Sharing the kinetic energy among the terms of the potential −0.25/r^(3/2) − 1/r

In the continuum in three dimensions, H = −∇² + V(r) (ħ = 1, mass ½), with V(r) = −0.25/r^(3/2) − 1/r. Bound the lowest level E for ℓ = 1, ℓ = 3 and ℓ = 5 by splitting H into two one-term problems. Errors, in brackets, are relative to the binding energy.

Bounds are rounded outwards (lower ones down, upper ones up), and the scaled levels ε are rounded down. Errors come from the printed numbers.

Give each term a share x of T = −∇². The lowest level of a sum is at least the sum of the lowest levels, which by scaling are 0.00390625ε/x³ for −0.25/r^(3/2) and ε/x for −1/r. Each ε is the level for coefficients of unit size. It depends on λ, where the centrifugal term is (λ² − ¼)/r². For −1/r, ε = −1/(1 + 2λ)². Validated node counts bound ε from below in the other cases. The best shares make ⟨T⟩ equal in the pieces' own ground states. Next, λ²/r² can have its own shares y, so that a piece's kinetic part is proportional to x(−d²/dr² − 1/(4r²)) + yλ²/r², and its own λ is λ√(y/x). The best y make the pieces agree on ⟨1/r²⟩ too. Moments are uncertified, as is a piece's slack, which is its energy in the true state minus its lowest level. Errors are measured from the middle of the true level's interval.

For ℓ = 1, λ = 1.5, and the true level has −0.07621930 < E < −0.07621929, ⟨T⟩ ≈ 0.0839 and ⟨1/r²⟩ ≈ 0.0282. With ε = −0.00265371 and −0.0625, equal shares give −0.00008 − 0.12500, or E ≥ −0.1251 (64%), and ⟨T⟩ ≈ 0.000498 and 0.250. Shares 0.139 and 0.861 give −0.003860 − 0.072590, or E ≥ −0.07645 (0.30%), with ⟨T⟩ ≈ 0.0833 and 0.0843, and ⟨1/r²⟩ ≈ 0.0302 and 0.0281. With both kinds of share:
term | x | y | own λ | ε | level | ⟨1/r²⟩
−0.25/r^(3/2) | 0.08 | 0.155 | 2.0879 | −0.000503881 | −0.00384431 | 0.0284
−1/r | 0.92 | 0.845 | 1.4376 | −0.0665933 | −0.07238402 | 0.0282
This sums to E ≥ −0.0762284 (0.012%), so y removes 96% of the error. The radial function r exp(−½r/b) has ⟨H⟩ ≈ 0.25/b² − 0.0346182/b^(3/2) − 0.25/b. At b = 1.73 that is 0.0835310 − 0.0152137 − 0.1445087, so E ≤ −0.076191 (0.037%). The radial function r exp(−½(r/b)^0.96) has ⟨H⟩ ≈ 0.2026113/b² − 0.0296722/b^(3/2) − 0.22502013/b. At b = 1.55 that is 0.08433353 − 0.01537631 − 0.14517428, so E ≤ −0.0762170 (0.0030%).

For ℓ = 3, λ = 3.5, and the true level has −0.0171544119 < E < −0.0171544118, ⟨T⟩ ≈ 0.0180 and ⟨1/r²⟩ ≈ 0.00129. With ε = −0.000032362 and −0.015625, equal shares give −1×10⁻⁶ − 0.03125, or E ≥ −0.0313 (82%), and ⟨T⟩ ≈ 6.07×10⁻⁶ and 0.0625. Shares 0.0678 and 0.9322 give −0.00040561 − 0.01676142, or E ≥ −0.017168 (0.079%), with ⟨T⟩ ≈ 0.0179 and 0.0180, and ⟨1/r²⟩ ≈ 0.00133 and 0.00128. With both kinds of share:
term | x | y | own λ | ε | level | ⟨1/r²⟩
−0.25/r^(3/2) | 0.036 | 0.0717 | 4.9394 | −0.00000480876 | −0.000402611 | 0.00128
−1/r | 0.964 | 0.9283 | 3.4346 | −0.016149 | −0.016752075 | 0.00129
This sums to E ≥ −0.01715469 (0.0016%), so y removes 98% of the error. The radial function r³ exp(−½(r/b)^0.98) has ⟨H⟩ ≈ 0.21984148/b² − 0.0105455796/b^(3/2) − 0.1172153261/b. At b = 3.5 that is 0.0179462433 − 0.0016105284 − 0.0334900932, so E ≤ −0.017154378 (0.00020%).

For ℓ = 5, λ = 5.5, and the true level has −0.00738189924 < E < −0.00738189923, ⟨T⟩ ≈ 0.00761 and ⟨1/r²⟩ ≈ 0.000231. With ε = −0.00000262734 and −1/144, equal shares give −8×10⁻⁸ − 0.013889, or E ≥ −0.01389 (88%), and ⟨T⟩ ≈ 4.93×10⁻⁷ and 0.0278. Shares 0.0448 and 0.9552 give −0.00011414 − 0.00727015, or E ≥ −0.0073843 (0.033%), with ⟨T⟩ ≈ 0.00764 and 0.00761, and ⟨1/r²⟩ ≈ 0.000238 and 0.000231. With both kinds of share:
term | x | y | own λ | ε | level | ⟨1/r²⟩
−0.25/r^(3/2) | 0.023 | 0.0466 | 7.8287 | −0.000000351838 | −0.0001129586 | 0.000230
−1/r | 0.977 | 0.9534 | 5.4332 | −0.00710178 | −0.0072689662 | 0.000231
This sums to E ≥ −0.007381925 (0.00035%), so y removes 99% of the error. The radial function r⁵ exp(−½(r/b)^0.99) has ⟨H⟩ ≈ 0.2327896356/b² − 0.0058888323/b^(3/2) − 0.0804134722/b. At b = 5.53 that is 0.00761225587 − 0.00045283657 − 0.01454131505, so E ≤ −0.0073818957 (0.000048%).